Grand potential of free fermions on the trellis lattice at T = 1/4

The infinite trellis lattice has sites A and B in each cell (r₁,r₂). The bonds are A–A(1,0), A–B, A–B(−1,0), A–B(0,−1), B–B(1,0) and their translates, where a bare letter means cell 0. Spinless fermions hop with the one-particle matrix h, whose elements are −1 on every bond, with site energies 1 on A and −1 on B measured from the chemical potential. With Boltzmann's constant 1, bound W = −T ln 2 − Ω, where Ω is the grand potential per site.

Bounds are rounded outwards (lower ones down, upper ones up), and the gaps between them come from the printed numbers.

Over h's eigenvalues ε, Ω = ⟨ε⟩/2 − T⟨ln 2cosh(ε/2T)⟩. So W is the mean of g(x) = (1/4) ln cosh(2√x) over the spectrum of x = h². As a sum of T ln(1 + x/ν²) over Matsubara frequencies ν, g has derivatives of alternating sign. The largest absolute row sum of h is 6, so x ≤ 36.

Summing the squares in a row of hᵏ gives the diagonal of h²ᵏ.
At A, h²: 6×1² = 6; h⁴: 6² + 6×2² + 8×1² = 68; h⁶: 2×14² + 3×12² + 3×4² + 8×3² + 7×2² + 6×1² = 978; h⁸: 68² + 2×40² + 4×36² + 2×25² + 4×18² + 16² + 7×8² + 4×6² + 14×4² + 4×2² + 6×1² = 16648.
At B, h²: 6×1² = 6; h⁴: 6² + 2×3² + 6×2² + 6×1² = 84; h⁶: 3×16² + 3×12² + 2×6² + 6×4² + 8×3² + 3×2² + 6×1² = 1458; h⁸: 84² + 2×56² + 2×40² + 4×36² + 2×33² + 4×26² + 16² + 4×12² + 2×10² + 7×8² + 4×6² + 10×4² + 2×2² + 6×1² = 28392.

For k = 0, 1, …, the moments mₖ = ⟨xᵏ⟩ begin 1, 6, 76, 1218, 22520, 457816, 9906466, 223342230. The means of (36 − x)xᵏ begin 30, 140, 1518, 21328, 352904, 6574910.

A Gauss, Radau or Lobatto rule replaces the spectrum by a few weighted nodes with the same moments up to order K, fixing none, one or both ends of x's range as nodes. The others are the roots of a polynomial that is orthogonal under the weight which vanishes at those ends. The rule integrates a Hermite interpolant of g, whose remainder has one sign, so rules with a node at 0 give lower bounds and the others upper bounds.
K = 1: Lobatto gives (5/6) g(0) + (1/6) g(36), so W ≥ 0.471.
   Gauss gives g(6), so W ≤ 1.052.
K = 2: Radau gives (10/19) g(0) + (9/19) g(38/3), so W ≥ 0.760.
   Radau gives (45/47) g(14/3) + (2/47) g(36) ≈ 0.8683 + 0.1203, so W ≤ 0.989.
K = 3: Lobatto gives 0.4747 g(0) + 0.5132 g(759/70) + 0.01208 g(36) ≈ 0 + 0.756 + 0.034, so W ≥ 0.790.
   Gauss, from the roots of 20x² − 381x + 766, gives 0.7434 g(2.284) + 0.25658 g(16.766) ≈ 0.4334 + 0.4808, so W ≤ 0.915.
K = 4: Radau, from the roots of 383x² − 10638x + 56999, gives 0.39087 g(0) + 0.48986 g(7.251) + 0.11927 g(20.52) ≈ 0 + 0.5747 + 0.2495, so W ≥ 0.824.
   Radau, from the roots of 6485x² − 106830x + 170399, gives 0.68125 g(1.7894) + 0.31404 g(14.684) + 0.004711 g(36) ≈ 0.3384 + 0.5473 + 0.0133, so W ≤ 0.899.
K = 5: Lobatto, from the roots of 170399x² − 4257664x + 20206172, gives 0.3695 g(0) + 0.47085 g(6.3696) + 0.1580 g(18.62) + 0.001646 g(36) ≈ 0 + 0.5126 + 0.3135 + 0.0047, so W ≥ 0.830.
   Gauss, from the roots of 22279x³ − 754594x² + 5902312x − 5200550, gives 0.5539 g(1.007) + 0.37577 g(10.254) + 0.07028 g(22.61) ≈ 0.184 + 0.537 + 0.155, so W ≤ 0.876.

Gaps are relative to the last row's midpoint, W ≈ 0.857, and some odd K are skipped.
K | W ≥ | W ≤ | gap/W
6 | 0.843 | 0.873 | 3.5%
7 | 0.846 | 0.866 | 2.3%
8 | 0.850 | 0.864 | 1.6%
10 | 0.8540 | 0.8596 | 0.65%
12 | 0.8554 | 0.8581 | 0.32%
14 | 0.8560 | 0.8574 | 0.16%
16 | 0.85640 | 0.85700 | 0.070%
18 | 0.85655 | 0.85685 | 0.035%
20 | 0.85662 | 0.85677 | 0.018%
These rules and 20 exact moments took 0.2 s. The high-temperature series begins 3 − 76/3 + 6496/15 − 612544/63 ≈ −9312, with growing terms. At K = 8, knowing only x ≤ 72 gives W ≤ 0.865, and having no ceiling W ≤ 0.866, which multiply the gap by 1.1 and 1.1.

Now reverse the hopping's sign on the A–B(0,−1) and B–B(1,0) bonds.
h²: 6×1² = 6; h⁴: 6² + 8×1² = 44; h⁶: 4×8² + 2×6² + 3×2² + 14×1² = 354.
The moments become 1, 6, 44, 354, 3000, 26296, …, first differing at m₂. With the same K for both models, it takes K = 3 to prove that this lowers Ω, by W ≥ 0.973 against the old bound, W ≤ 0.915.